Choosing moments to bound the energy of a six-site cluster with eight bonds in the attractive Hubbard model

The six sites have one orbital each, and the eight bonds are 1–2–3–4–5, 1–5, 1–6, 2–6 and 3–6. The Hamiltonian is H = −t Σ hᵢⱼ + U Σ nᵢ↑nᵢ↓, where hᵢⱼ = Σσ (c†ᵢσ cⱼσ + h.c.) hops along a bond. Here t = 1 and U = −6, so energies are in units of t.

E₀ is the lowest energy of this finite lattice model with seven electrons. Which of 10 families of constraints raise a lower bound on it most cheaply?

Bounds are rounded outwards (lower ones down, upper ones up), and in the table of candidates, shares between 1.5% and 2% are rounded down. Unless stated otherwise, gaps and percentages come from the printed numbers.

The one-electron levels are −2.791, −1, −0.618, 1, 1.618 and 1.791, so seven free electrons leave an open shell, with one in the orbital at 1, at a total of −7.82. With the interaction, the best determinant found gives E₀ ≤ −21.3527, and a Lanczos vector of spin 1/2 over 300 determinants gives E₀ ≤ −22.2458. Their difference, 0.8931, serves as the correlation energy.

A ground state chosen with total Sᶻ = ½ makes the matrix ⟨A†B⟩ positive semidefinite for A, B in any list of operators, and has ⟨A†(Σnᵢ − 7)⟩ = ⟨A†(Sᶻ − ½)⟩ = 0, so the least ⟨H⟩ under these conditions is a lower bound. The first list has 1, cᵢσ, nᵢ, nᵢ↑nᵢ↓, cᵢ↑cᵢ↓, the spins Sᵢ and their adjoints. Averaging over the four permutations of the sites that preserve H leaves 91 unknown moments, and the bound is −25.8187, which up to rounding is the free value plus U for three pairs. No state has the optimal moments found. They make site 4 empty, single and double with probabilities p₀ = 0.401, p₁ = 0.000 and p₂ = 0.599, for which Cauchy–Schwarz limits √(⟨h₃₄⟩² + ⟨h₄₅⟩²) to √(8p₁)(√p₀ + √p₂) = 0.00, yet they have √(1.331² + 1.291²) = 1.85.

At site 1 the equations of motion are
  [c₁↑, H] = −c₂↑ − c₅↑ − c₆↑ − 6n₁↓c₁↑,
  [n₁↓c₁↑, H] = −6n₁↓c₁↑ − (n₁↓c₂↑ − S⁻₁c₂↓ + c†₂↓c₁↑c₁↓) − (n₁↓c₅↑ − S⁻₁c₅↓ + c†₅↓c₁↑c₁↓) − (n₁↓c₆↑ − S⁻₁c₆↓ + c†₆↓c₁↑c₁↓).
They suggest some of these 10 candidates, each taken together with adjoints, spin-rotated images and i ↔ j:
- Hubbard operators: nᵢ↓cᵢ↑ on the 6 sites
- bond hops: c†ᵢσ cⱼσ′ on the 8 bonds
- bond pairs: cᵢσ cⱼσ′ on the 8 bonds
- charge-dressed electrons: nᵢcⱼ↑ on the 8 bonds
- pair-dressed holes: c†ⱼ↓cᵢ↑cᵢ↓ on the 8 bonds
- spin-3/2 operators: S⁺ᵢcⱼ↓ on the 8 bonds
- exchange operators: Sᵢ·Sⱼ on the 8 bonds
- distant pair dressings: c†ₖ↓cᵢ↑cᵢ↓ on the 7 pairs i, k two bonds apart
- three-site operators: the spin-½ parts of c†cc, one factor per site, on the 10 connected triples
- three-site density matrices: ρ ⪰ 0 on the 10 connected triples

Each round tries every candidate left. The table gives the share of the remaining gap that it closes, and in brackets the moments that it adds. Of those that close at least 2% and a third of the round's largest share, the best per added moment is kept. A row ends when its family is kept. We stop after six rounds. Figures for sets whose bounds aren't printed use unrounded values.

candidate | round 1 | round 2 | round 3 | round 4 | round 5 | round 6
Hubbard operators | 71% (36)
bond hops | 70% (172) | 19% (160) | 14% (136) | 1% (128) | 1.6% (80) | <0.1% (80)
bond pairs | 0% (84) | 0% (72) | 0.4% (62) | 1% (49) | <0.1% (31) | 0% (31)
charge-dressed electrons | <0.1% (121) | 38% (133)
pair-dressed holes | 0% (106) | 22% (132) | 46% (185)
spin-3/2 operators | 5% (189) | 5% (206) | 7% (271) | 5% (334) | 19% (210)
exchange operators | 0% (42) | 0% (42) | 0% (42) | 0% (42) | 0% (18) | 0% (18)
distant pair dressings | 0% (90) | 4% (114) | 4% (183) | 15% (197) | 16% (182) | 19% (225)
three-site operators | 8% (678) | 9% (794) | 27% (965) | 26% (948) | 25% (841) | 30% (1008)
three-site density matrices | 78% (558) | 61% (522) | 48% (447) | 36% (378)

round | added | moments | largest block | seconds for the kept set | E₀ ≥ | gap/correlation energy
1 | Hubbard operators | 127 | 8 | 0.06 | −23.2681 | 114%
2 | charge-dressed electrons | 260 | 12 | 0.1 | −22.8826 | 71%
3 | pair-dressed holes | 445 | 18 | 0.2 | −22.5882 | 38%
4 | three-site density matrices | 823 | 18 | 1.3 | −22.4664 | 25%
5 | spin-3/2 operators | 1033 | 24 | 2.2 | −22.4244 | 20%
6 | distant pair dressings | 1258 | 29 | 2.7 | −22.3908 | 16%

The charge-dressed electrons work together with the Hubbard operators: they raise the bound by under 0.001 in round 1, but by 0.3855 in round 2. Once the Hubbard operators are in, the gain from three-site density matrices falls from 2.800 to 0.627. Leaving one family out of the final set multiplies its gap by 2.3 (Hubbard operators), 1.56 (charge-dressed electrons), 1.74 (pair-dressed holes), 1.93 (three-site density matrices), 1.27 (spin-3/2 operators) and 1.23 (distant pair dressings).

Here are some uncertified moments of the optima found, beside the symmetry-averaged trial state's. Spin correlations are left out where the energy needn't fix them yet.

moment | round 1 | round 2 | round 6 | trial state
⟨n₁⟩ | 1.112 | 1.145 | 1.189 | 1.219
⟨n₂⟩ | 1.036 | 0.966 | 0.894 | 0.576
⟨n₄⟩ | 1.352 | 1.389 | 1.417 | 1.705
⟨n₁↑n₁↓⟩ | 0.420 | 0.443 | 0.465 | 0.467
⟨n₂↑n₂↓⟩ | 0.428 | 0.379 | 0.324 | 0.173
⟨n₄↑n₄↓⟩ | 0.566 | 0.585 | 0.600 | 0.741
⟨h₁₂⟩ | 0.750 | 0.724 | 0.681 | 0.760
⟨h₁₅⟩ | 0.913 | 0.854 | 0.818 | 0.669
⟨h₂₆⟩ | 0.600 | 0.610 | 0.670 | 0.885
⟨h₄₅⟩ | 0.875 | 0.784 | 0.701 | 0.402
⟨S₁·S₂⟩ | – | – | −0.022 | −0.030
⟨S₁·S₅⟩ | – | – | −0.032 | −0.017
⟨S₂·S₆⟩ | – | – | −0.019 | −0.043
⟨S₄·S₅⟩ | – | – | −0.025 | 0.0003

With the multipliers checked in interval arithmetic, the families kept give −22.3908 ≤ E₀ ≤ −22.2458. For other values of U, here is the bracket with the first list and Hubbard operators, and the share of it that one more family closes.

U | −8 | −2 | 1 | 2 | 4 | 8 | 16
E₀ ≤ | −27.861 | −11.989 | −5.977 | −4.282 | −1.262 | 3.817 | 12.567
E₀ ≥ | −28.974 | −12.312 | −6.034 | −4.475 | −1.779 | 2.898 | 11.372
bond hops | 14% | 49% | 36% | 32% | 26% | 15% | 10%
bond pairs | 0% | 0% | 0% | 0% | 1% | 0% | 0%
charge-dressed electrons | 36% | 59% | 60% | 46% | 35% | 35% | 43%
pair-dressed holes | 21% | 37% | 35% | 29% | 19% | 7% | 3%
spin-3/2 operators | 5% | 6% | 11% | 11% | 11% | 4% | 2%
exchange operators | 0% | 0% | 0% | 0% | 0% | 0% | 0%
distant pair dressings | 5% | 7% | 7% | 5% | 4% | 3% | 3%
three-site operators | 8% | 26% | 57% | 38% | 19% | 9% | 5%
three-site density matrices | 65% | 65% | 72% | 73% | 73% | 75% | 80%